At which order in the interaction does each density-matrix bound fail? The phosphinomethyl cation (H₂CPH₂⁺), (4e, 4o)

The model geometry is planar C2v, with these bond lengths in Å: C–P 1.63; C–H1, C–H2 1.09; P–H3, P–H4 1.40. Angles: H1–C–P 121°, H3–P–C 121°. H is the Coulomb Hamiltonian of 4 electrons in the 4 active orbitals of a ¹A₁ CASSCF/cc-pVDZ solution, with 10 inner orbitals (6 a₁, 1 b₁, 3 b₂) kept full. The orbitals listed are the canonical Hartree–Fock orbitals of this H. This finite model is defined by its integrals in double precision, and its lower bounds say nothing about the continuum.

Orbitals (C2v labels; main atomic weights):
1 (a₁): σ(C–P); C 2p 41%, P 3p 31%
2 (b₁): π(C–P); P 3p 59%, C 2p 40%
3 (b₁): π*(C–P); C 2p 59%, P 3p 40%
4 (a₁): σ*(C–P); C 2p 25%, P 3p 24%, P 3s 24%

The determinant Φ with occupations |2200⟩ lies at −380.6114 hartree. E is H's lowest singlet eigenvalue, in millihartree (mEh) from there, and −E will be called the correlation energy. Now let F be Φ's Fock operator and H(λ) = F + λ(H − F), with integrals again in double precision. E(λ) is its lowest singlet eigenvalue minus ⟨Φ|H(λ)|Φ⟩. How do the lower bounds on E(λ)/λ² depend on λ?

Energy bounds are rounded outwards (lower ones down, upper ones up). The gaps and percentages that follow come from the printed numbers, and are rounded up where marked ≤.

⟨H⟩ is linear in the one- and two-electron density matrices (the moments), so its minimum under conditions that every state obeys is a lower bound, here certified in interval arithmetic. The minimizing moments are called the optimum. With annihilators a, occupations n = a†a and their total N, ⟨B†B⟩ ≥ 0 for any linear combination B of monomials aa (D), a†a† (Q) or a†a (G). For aaa (T1) or a†aa (T2), the three-electron terms cancel in ⟨B†B + BB†⟩ ≥ 0. The moments are spin-invariant, and obey the sum rules ⟨X(N − 4)⟩ = ⟨XS_z⟩ = 0 for X = 1 or a†a.

The orbital energies are −973, −628, −102, 269 mEh. As λ → 0, E/λ² tends to the MP2 energy. In it, moving electrons i,j → a,b gives −c(x² + y² − xy)/Δ, with the repulsion integrals x = (i,a|j,b) and y = (i,b|j,a), the rise Δ in orbital energies, and c = 1, 2 or 4 orderings of the indices. The largest terms are:
1,2 → 3,4: (1,3|2,4) = 19 and (1,4|2,3) = 96, so −4×(19² + 96² − 19×96)/1768 = −17.5
2,2 → 3,3: (2,3|2,3) = 121, so −121²/1052 = −13.9
1,1 → 4,4: (1,4|1,4) = 128, so −128²/2484 = −6.6
2,2 → 4,4: (2,4|2,4) = 36, so −36²/1794 = −0.7
From unrounded integrals, all terms add up to −38.97 (uncertified).

Bounds on E/λ², from above by the numerically exact full-CI state Ψ, with each gap as a share of that correlation energy. Pauli caps each spin orbital at one electron, and – was not solved.
λ | weight of Φ | upper | D+Pauli | DQ | DG | DQG | DQG+T1 | DQG+T1+T2
1/32 | 0.99997 | −39.2686 | −3872 (9760%) | −103.2 (163%) | −40.201 (2.4%) | −39.4649 (0.50%) | −39.2690 (0.0010%) | –
1/16 | 0.99989 | −39.5776 | −1983 (4910%) | −104.4 (164%) | −40.524 (2.4%) | −39.7772 (0.50%) | −39.5791 (0.0038%) | –
1/8 | 0.9996 | −40.2141 | −1040 (2486%) | −106.8 (166%) | −41.193 (2.4%) | −40.423 (0.52%) | −40.2197 (0.014%) | −40.2142 (≤ 0.00025%)
1/4 | 0.9981 | −41.5676 | −573 (1278%) | −112.1 (170%) | −42.632 (2.6%) | −41.808 (0.58%) | −41.5908 (0.056%) | −41.5677 (≤ 0.00025%)
1/2 | 0.9910 | −44.6715 | −348 (679%) | −124.0 (178%) | −46.016 (3.0%) | −45.072 (0.90%) | −44.7734 (0.23%) | −44.6716 (≤ 0.00023%)
1 | 0.943 | −53.5465 | −260 (386%) | −154.8 (189%) | −56.18 (4.9%) | −55.091 (2.9%) | −53.964 (0.78%) | −53.5550 (0.016%)
2 | 0.297 | −104.2993 | −312 (199%) | −287.3 (175%) | −108.42 (4.0%) | −106.274 (1.9%) | −104.679 (0.36%) | −104.3121 (0.012%)
−1/2 | 0.9949 | −34.7617 | −454 (1206%) | −86.4 (149%) | −35.617 (2.5%) | −35.014 (0.73%) | −34.8266 (0.19%) | −34.7618 (≤ 0.00029%)
−1 | 0.983 | −31.4494 | −266 (746%) | −74.9 (138%) | −32.366 (2.9%) | −31.864 (1.3%) | −31.651 (0.64%) | −31.4500 (0.0019%)
seconds at λ = 1 | – | – | 0.01 | 0.02 | 0.03 | 0.04 | 0.05 | 0.1

If a gap in E goes as λᵖ, then doubling λ multiplies the gap in E/λ² by 2ᵖ⁻².
conditions | λ | p
D+Pauli | 1/32 to 1/16 | 2 + log₂(1943.4224/3832.7314) = 1.0
DQ | 1/32 to 1/16 | 2 + log₂(64.8224/63.9314) = 2.0
DG | 1/32 to 1/16 | 2 + log₂(0.9464/0.9324) = 2.0
DQG | 1/32 to 1/16 | 2 + log₂(0.1996/0.1963) = 2.0
DQG+T1 | 1/8 to 1/4 | 2 + log₂(0.0232/0.0056) = 4.1
To judge by these couplings: D+Pauli fails already at first order; DQ, DG and DQG get the second-order (MP2) term wrong; DQG+T1 has an error that falls much faster than λ²; DQG+T1+T2 is too tight to measure.

An eigenvalue is the least value of a condition's mean square over B with coefficients of norm 1. These are uncertified, like the moments below (– if above −10⁻⁵).
λ | 1/8 | 1/4 | 1/2 | 1 | 2 | −1/2 | −1
G at the DQ optimum | −0.0039 | −0.017 | −0.077 | −0.35 | −1.0 | −0.038 | −0.11
T1 at the DQG optimum | −0.00003 | −0.00013 | −0.00072 | −0.0042 | −0.027 | −0.00016 | −0.00030
T2 at the DQG optimum | −0.00004 | −0.00021 | −0.0011 | −0.0064 | −0.046 | −0.00024 | −0.00058

At λ = 1/4, the DQ optimum violates G, for example on orbitals 1 [σ(C–P)], 2 [π(C–P)], 3 [π*(C–P)] and 4 [σ*(C–P)]. Take B₁ = a†₄↓a₁↓, B₂ = a†₃↑a₂↑ and B₃ = a†₁↑a₄↑.
rounded mean of | Ψ | DQ
B₁†B₁ = n₁↓(1−n₄↓) = n₁↓ − n₁↓n₄↓ | 0.9994 | 0.9978
B₂†B₂ = n₂↑(1−n₃↑) = n₂↑ − n₂↑n₃↑ | 0.9986 | 0.9978
B₃†B₃ = (1−n₁↑)n₄↑ = n₄↑ − n₁↑n₄↑ | 0.0005 | 0.0022
B₁†B₂ = a†₁↓a₄↓a†₃↑a₂↑ = −a†₁↓a†₃↑a₄↓a₂↑ | 0.0005 | 0.0000
B₁†B₃ = a†₁↓a₄↓a†₁↑a₄↑ = a†₁↑a†₁↓a₄↓a₄↑ | −0.0136 | −0.0469
B₂†B₃ = a†₂↑a₃↑a†₁↑a₄↑ = −a†₁↑a†₂↑a₄↑a₃↑ | −0.0109 | −0.0465
For B = B₁ + B₂ + 15B₃, the last column gives ⟨B†B⟩ = 0.9978 + 0.9978 + 225×0.0022 + 2×0.0000 − 30×0.0469 − 30×0.0465 = −0.3114, against 1.3765 in Ψ.

At λ = 1/4, the DQG optimum violates T1, for example on orbitals 1 [σ(C–P)], 2 [π(C–P)], 3 [π*(C–P)] and 4 [σ*(C–P)]. Take B₁ = a₃↓a₂↑a₁↑ and B₂ = a₄↑a₁↓a₁↑ (braces are anticommutators).
rounded mean of | Ψ | DQG
{B₁†, B₁} = n₁↑n₂↑n₃↓ + (1−n₁↑)(1−n₂↑)(1−n₃↓) = 1 − n₁↑ − n₂↑ − n₃↓ + n₁↑n₂↑ + n₁↑n₃↓ + n₂↑n₃↓ | 0.00024 | 0.00025
{B₂†, B₂} = n₁↑n₁↓n₄↑ + (1−n₁↑)(1−n₁↓)(1−n₄↑) | 0.00004 | 0.00002
{B₁†, B₂} = [n₁↑ + (1−n₁↑)]a†₂↑a†₃↓a₄↑a₁↓ = a†₂↑a†₃↓a₄↑a₁↓ | 0.00009 | 0.00019
In the last column the cross term's size exceeds the Cauchy–Schwarz limit √(0.00025×0.00002) = 0.00007. For B = B₁ − B₂, ⟨B†B + BB†⟩ = 0.00025 + 0.00002 − 2×0.00019 = −0.00011, against 0.00010 in Ψ.

At λ = 1/4, the DQG optimum violates T2, for example on orbitals 1 [σ(C–P)], 2 [π(C–P)], 3 [π*(C–P)] and 4 [σ*(C–P)]. Take B₁ = a†₂↓a₄↓a₂↑ and B₂ = a†₁↑a₃↑a₂↑.
rounded mean of | Ψ | DQG
{B₁†, B₁} = n₂↑(1−n₂↓)n₄↓ + (1−n₂↑)n₂↓(1−n₄↓) = n₂↓ − n₂↑n₂↓ + n₂↑n₄↓ − n₂↓n₄↓ | 0.00026 | 0.00022
{B₂†, B₂} = (1−n₁↑)n₂↑n₃↑ + n₁↑(1−n₂↑)(1−n₃↑) | 0.00006 | 0.00003
{B₁†, B₂} = −[n₂↑ + (1−n₂↑)]a†₁↑a†₄↓a₃↑a₂↓ = −a†₁↑a†₄↓a₃↑a₂↓ | −0.00009 | −0.00019
In the last column the cross term's size exceeds the Cauchy–Schwarz limit √(0.00022×0.00003) = 0.00008. For B = B₁ + B₂, ⟨B†B + BB†⟩ = 0.00022 + 0.00003 − 2×0.00019 = −0.00013, against 0.00014 in Ψ.

At λ = 2, the DQ optimum violates G, for example on orbitals 1 [σ(C–P)], 2 [π(C–P)], 3 [π*(C–P)] and 4 [σ*(C–P)]. Take B₁ = a†₄↓a₃↓ and B₂ = a†₁↑a₂↑.
rounded mean of | Ψ | DQ
B₁†B₁ = n₃↓(1−n₄↓) = n₃↓ − n₃↓n₄↓ | 0.522 | 0.004
B₂†B₂ = (1−n₁↑)n₂↑ = n₂↑ − n₁↑n₂↑ | 0.096 | 0.004
B₁†B₂ = a†₃↓a₄↓a†₁↑a₂↑ = a†₁↑a†₃↓a₄↓a₂↑ | −0.175 | −0.727
In the last column the cross term's size exceeds the Cauchy–Schwarz limit √(0.004×0.004) = 0.004. For B = B₁ + B₂, ⟨B†B⟩ = 0.004 + 0.004 − 2×0.727 = −1.446, against 0.268 in Ψ.

At λ = −1, the DG optimum violates Q, for example on orbitals 1 [σ(C–P)], 2 [π(C–P)], 3 [π*(C–P)] and 4 [σ*(C–P)]. Take B₁ = a†₄↑a†₄↓, B₂ = a†₃↑a†₃↓, B₃ = a†₂↑a†₂↓ and B₄ = a†₁↑a†₁↓.
rounded mean of | Ψ | DG
B₁†B₁ = (1−n₄↑)(1−n₄↓) = 1 − n₄↑ − n₄↓ + n₄↑n₄↓ | 0.9908 | 0.9910
B₂†B₂ = (1−n₃↑)(1−n₃↓) = 1 − n₃↑ − n₃↓ + n₃↑n₃↓ | 0.9853 | 0.9854
B₃†B₃ = (1−n₂↑)(1−n₂↓) = 1 − n₂↑ − n₂↓ + n₂↑n₂↓ | 0.0074 | 0.0079
B₄†B₄ = (1−n₁↑)(1−n₁↓) = 1 − n₁↑ − n₁↓ + n₁↑n₁↓ | 0.0019 | 0.0023
B₁†B₂ = a₄↓a₄↑a†₃↑a†₃↓ = a†₃↑a†₃↓a₄↓a₄↑ | 0.0015 | 0.0025
B₁†B₃ = a₄↓a₄↑a†₂↑a†₂↓ = a†₂↑a†₂↓a₄↓a₄↑ | 0.0142 | 0.0188
B₁†B₄ = a₄↓a₄↑a†₁↑a†₁↓ = a†₁↑a†₁↓a₄↓a₄↑ | 0.0423 | 0.0483
B₂†B₃ = a₃↓a₃↑a†₂↑a†₂↓ = a†₂↑a†₂↓a₃↓a₃↑ | 0.0842 | 0.0878
B₂†B₄ = a₃↓a₃↑a†₁↑a†₁↓ = a†₁↑a†₁↓a₃↓a₃↑ | 0.0080 | 0.0181
B₃†B₄ = a₂↓a₂↑a†₁↑a†₁↓ = a†₁↑a†₁↓a₂↓a₂↑ | 0.0013 | 0.0007
For B = B₁ + B₂ − 10B₃ − 10B₄, the last column gives ⟨B†B⟩ = 0.9910 + 0.9854 + 100×0.0079 + 100×0.0023 + 2×0.0025 − 20×0.0188 − 20×0.0483 − 20×0.0878 − 20×0.0181 + 200×0.0007 = −0.3186, against 0.1951 in Ψ.

The DQ gap is 38 times the DG gap with repulsion (λ = 1), and 47 times it with attraction (λ = −1).